Gap at charge neutrality of a Dirac cone in a rectangular superlattice with plane group pm

In the infinite plane, H = σ·p + U + mσz with p = −i∇ and

U = 0
m = 0.2 + 0.2 C₁ + 0.3 C₂ − 0.3 C₃
C₁ = cos y
C₂ = sin y
C₃ = cos x sin y

The coordinates are the phases of the reciprocal basis vectors b₁ and b₂, the second anticlockwise of the first, and energies are in units of ħ|b₁| times the cone's velocity. Reciprocal vectors G = (h, j) have integer entries, and |G|² = h² + 0.75j². Number the bands in order as …, −1, 1, …, continuing from the bare cones. Bound Δ = min E₁(k) − max E₋₁(k). Γ is the point k = 0.

Bounds, including those on ‖W‖ and |k| below, are rounded outwards (lower ones down, upper ones up). Percentages and bounds on Δ come from the printed numbers.

Subdivision bounds the two entries of W = U + mσz: −0.44 ≤ 0.2 + 0.2 C₁ + 0.3 C₂ − 0.3 C₃ ≤ 0.84 and −0.84 ≤ −0.2 − 0.2 C₁ − 0.3 C₂ + 0.3 C₃ ≤ 0.44. So ‖W‖ ≤ 0.84.

H has no lowest level, so a truncated matrix A gives no bound by itself. In the window |E| < 0.62, and for |k| ≤ 0.662, an omitted wave keeps a margin d = |G| − 0.662 − 0.84 − 0.62. If every d is positive, the omitted block of H − E has an inverse between ±1/d, even while W is being switched on. So by the Schur complement, with N states kept, bands −1 and 1 lie between levels N/2 and N/2 + 1 of A − R and the same levels of A + R, where R = Σ W|p⟩⟨p|W/d over the omitted states. A bound counts only if it falls inside the window. Where a coarse search puts the edges:

states | least d | E₋₁ at (0, 0), in A | certified | E₁ at (0, 0), in A | certified
18 | (√3 − 0.662) − 1.46 ≈ −0.39 | −0.1649 | no bound | 0.1649 | no bound
42 | (√6.75 − 0.662) − 1.46 ≈ 0.48 | −0.16680 | [−0.16709, −0.16651] | 0.16680 | [0.16651, 0.16709]
94 | (√13 − 0.662) − 1.46 ≈ 1.48 | −0.16678 | [−0.16678, −0.16677] | 0.16678 | [0.16677, 0.16678]

In A, E₋₁ is too low with 42 states and too high with 18 states, and E₁ is too low with 18 states and too high with 42 states. The lattice's symmetries, with the spin turned to match and time reversed for each reflection, leave 1/2 of the zone, a quadrilateral with corners X = (1/2, 0), X′ = (−1/2, 0), S = (1/2, 1/2) and S′ = (−1/2, 1/2).

k | bare cones | E₋₁ | E₁
(0, 0) | 0, 0 | [−0.167, −0.166] | [0.166, 0.167]
(0, 1/2) | −0.43, 0.43 | [−0.311, −0.310] | [0.310, 0.311]
X | −0.50, 0.50 | [−0.503, −0.502] | [0.502, 0.503]
S | −0.66, 0.66 | [−0.537, −0.536] | [0.536, 0.537]

A is affine in k. On a triangle, the top Ritz value of A + R in the centre's states up to band −1 is convex, and so greatest at a corner. Six triangles give E₋₁ ≤ −0.152:

corners | top Ritz value there
(−1/4, 1/8), X′, S′ | −0.303, −0.474, −0.501
(0, 1/4), (−1/4, 1/8), S′ | −0.170, −0.292, −0.498
(0, 1/4), S, S′ | −0.230, −0.299, −0.301
(1/4, 1/8), S, (0, 1/4) | −0.292, −0.498, −0.170
X, X′, (0, 1/4) | −0.152, −0.153, −0.209
X, S, (1/4, 1/8) | −0.475, −0.501, −0.302

For E₁, add to A − R a large multiple of the projector on the centre's states up to band −1. By its rank, the least eigenvalue is still at most the level that bounds E₁. That is concave, and so least at a corner. Six triangles give E₁ ≥ 0.149:

corners | least eigenvalue there
(−1/4, 1/8), X′, S′ | 0.302, 0.474, 0.501
(0, 1/4), (−1/4, 1/8), S′ | 0.170, 0.292, 0.498
(0, 1/4), S, S′ | 0.229, 0.298, 0.296
(1/4, 1/8), S, (0, 1/4) | 0.292, 0.497, 0.170
X, X′, (0, 1/4) | 0.150, 0.149, 0.209
X, S, (1/4, 1/8) | 0.474, 0.500, 0.303

Conversely, E₋₁ ≥ −0.1667769 at Γ and E₁ ≤ 0.1667769 there too, so Δ ≤ 0.3335538. The slack is the distance to that, as a share of its size. Now bisect the worst cell repeatedly, each half keeping its parent's bound if that is better.

triangles | max E₋₁ ≤ | min E₁ ≥ | Δ ≥ | slack | time
6 + 6 | −0.152 | 0.149 | 0.301 | 9.8% | 0.3 s
24 + 24 | −0.156 | 0.156 | 0.312 | 6.5% | 1.7 s
100 + 100 | −0.1667758 | 0.1667758 | 0.3335516 | 0.00066% | 7.1 s

So 0.3335516 ≤ Δ ≤ 0.3335538. Discarding the cells whose bounds rule them out puts the maximum within 0.0017 of Γ and the minimum within 0.0017 of Γ, up to symmetry.